Weighted clusters for the spin-1 Heisenberg model on a partly bond-decorated square-octagon lattice, J = (1, 1)

Spins 1 sit on the infinite square-octagon lattice with an extra site on each bond of one kind. Its 2D cell has eight sites (A1 to A4, B1 to B4), and A4(0,−1) is A4 shifted by (0,−1) cells. Each cell's ten bonds form two symmetry classes:
class 1, J₁ = 1: A1–B1, A1–B2, A2–B2, A2–B3, A3–B1, A3–B4, A4–B3, A4–B4 (making octagons)
class 2, J₂ = 1: A1–A4(0,−1), A2–A3(1,0) (original bonds, making dimers)
H = Σ J Sᵢ·Sⱼ counts each bond once, with ħ = 1. Bound the ground-state energy per site, e.

Bounds are rounded outwards (lower ones down, upper ones up). Gaps and percentages come from the printed numbers.

Let c₁, c₂ be the means of ⟨S·S⟩ over each class. Then e = c₁ + 0.25 c₂. Adding angular momenta shows 2c₁ ≥ −3 on a two-arm star (A1, B1, B2) and 2c₁ + c₂ ≥ −4 on a three-arm star (A1, B1, B2, A4(0,−1)). Multiplying by 0.25 and 0.25 and summing gives e ≥ −1.7500.

Any state bounds e from above. These repeat a unit along the given cell vectors, perhaps with commuting or disjoint gates on top, so that interval arithmetic can evaluate them on the infinite lattice.
optimized unit | repeated by | e ≤
16 unentangled spins | (1,1) (1,−1) | −1.25 + 10⁻⁶
16 spins with 20 commuting gates exp(−iθSᶻSᶻ), one a bond, in local axes | (1,1) (1,−1) | −1.5144
two 8-site clusters | (1,1) (1,−1) | −1.5154
two 8-site clusters joined by four 3-site gates | (1,1) (1,−1) | −1.5693

For Anderson's cluster bound, spread one cell's total couplings, 8 for c₁ and 2 for c₂, over the matching terms in a cluster, to make an operator W. Averaged over its symmetry copies, ⟨W⟩ = 8e in the ground state, so e ≥ λ/8 for its lowest eigenvalue λ. The weights can be tuned, and other terms added with weights that cancel over equivalent places, since neither changes that average. These are six of 36 clusters tried with tuned weights, each the best trade-off of bound and simplicity in its size range, except III, picked as a weaker contrast:
I, A1 with its three neighbours: A1, A4(0,−1), B1, B2
II, a class-1 bond with its three neighbours: A1, B1, B2, A3, A4(0,−1)
III, a class-2 bond with its four neighbours: A1, A4(0,−1), B1, B2, B3(0,−1), B4(0,−1)
IV, B1 with its two neighbours and four further sites: B1, A1, A3, B2, B4, A2(−1,0), A4(0,−1)
V, A1 with its three neighbours and four further sites: A1, A4(0,−1), B1, B2, A2, A3, B3(0,−1), B4(0,−1)
VI, a class-2 bond with its four neighbours and four further sites: A1, A4(0,−1), B1, B2, B3(0,−1), B4(0,−1), A2, A3, A2(0,−1), A3(0,−1)

The table has certified lower bounds on e, with the number of free weights in brackets. The gap is from a row's best bound to the best trial state's energy, relative to that energy's magnitude, 1.5693.
cluster | sites | bonds by class | equal weights | tuned weights | added pair terms | added four-site terms | gap | seconds
I | 4 | 2+1 | −1.6990 | none free | none free | none free | 8.3% | <0.1
II | 5 | 3+1 | −1.7556 | −1.6923 (2) | −1.6890 (6) | −1.6890 (7) | 7.6% | 0.2
III | 6 | 4+1 | −1.6990 | none free | none free | none free | 8.3% | 0.1
IV | 7 | 4+2 | −1.6612 | −1.6488 (1) | −1.6301 (4) | −1.6301 (5) | 3.9% | 0.4
V | 8 | 6+1 | −1.6921 | −1.6427 (2) | −1.6378 (8) | −1.6378 (16) | 4.4% | 1
VI | 10 | 8+1 | −1.7589 | −1.6379 (1) | −1.6378 (2) | not run | 4.4% | 8
On IV, tuned weights close 13% of the gap from −1.6612, added pair terms 20% and added four-site terms none. The 5 sites of II beat the 6 of III by 0.01.

Number the sites of V from 1 to 8. Each row's terms share its weight evenly.
for | terms | equal weight | mean in a ground state of that W | tuned weight
c₁ | 1–3, 1–4 | 8/3 | −1.132 | 4.6
c₁ | 2–7, 2–8 | 8/3 | −1.317 | 2.2
c₁ | 3–6, 4–5 | 8/3 | −1.679 | 1.2
c₂ | 1–2 | 2 | −1.265 | 2
Equal weights let c₁ be −1.679 on 3–6 but −1.132 on the equivalent 1–3. Tuning gives these two terms the weights 0.60 and 2.3, and both means become −1.365 in a mixture of the tuned W's lowest states. For total Sᶻ = 0, 1, 2, 3, 4, W's lowest levels are −13.1416, −13.1416, −13.1416, −12.0998, −10.6869, and no other sector goes below the least of them. With these rounded weights, interval Cholesky factorization proves W ≥ −13.1417, so e ≥ −1.6428. The table's −1.6427 comes from a separate certificate, with the weights tuned to seven decimals.

That optimum still tells apart operators that the lattice makes equivalent. Added terms equalize the set below, the best of up to four tried, using one of the six further free weights.
added terms | mean beforehand | weight
S·S on 3–4 | 0.929 | −0.666
S·S on 7–8 | 1.000 | 0.666
The four earlier weights are now 4.037, 2.58, 1.383, 2. With this rounding, W ≥ −13.1038, so e ≥ −1.6380, a gain of 0.0048. The table's −1.6378 comes from a separate certificate, with all eight free weights tuned to seven decimals.

The best lower bound is the table's entry for IV with added pair terms, whose certificate isn't printed. So −1.6301 ≤ e ≤ −1.5693, which is 0.3193 to 0.3801 below the unentangled state's −1.25. Quantum Monte Carlo on 800 sites at temperature 1/20 gives an uncertified −1.5815 ± 0.0002, 80% of the way from the lower bound to the upper.
uncertified mean | optimum of cluster IV | best trial state | difference × coefficient in e
c₁ | −1.3436 | −1.3014 | 0.0422
c₂ | −1.1456 | −1.0718 | 0.0185
The last column adds up to 0.0607, which differs from cluster IV's gap of 0.0608 owing to rounding.

Retuning cluster V, without added terms, at other values of J₂ gives these bounds, beside its uncertified means:
J₂ | e ≥ | c₁ | c₂
0.25 | −1.4717 | −1.43 | −0.67
0.5 | −1.5191 | −1.41 | −0.85
0.75 | −1.5768 | −1.39 | −0.99
1.25 | −1.7150 | −1.34 | −1.20
1.5 | −1.7924 | −1.31 | −1.27
2 | −1.9591 | −1.27 | −1.39
Used as a trial state at another J₂, the original ground state has energy e + (0.25 c₂)(J₂ − 1), which can't be below that row's bound. Since e ≤ −1.5693, J₂ = 2 gives c₂ ≥ (−1.9591 + 1.5693)/0.25 ≥ −1.560 and J₂ = 0.25 gives c₂ ≤ (−1.4717 + 1.5693)/(−0.1875) ≤ −0.520.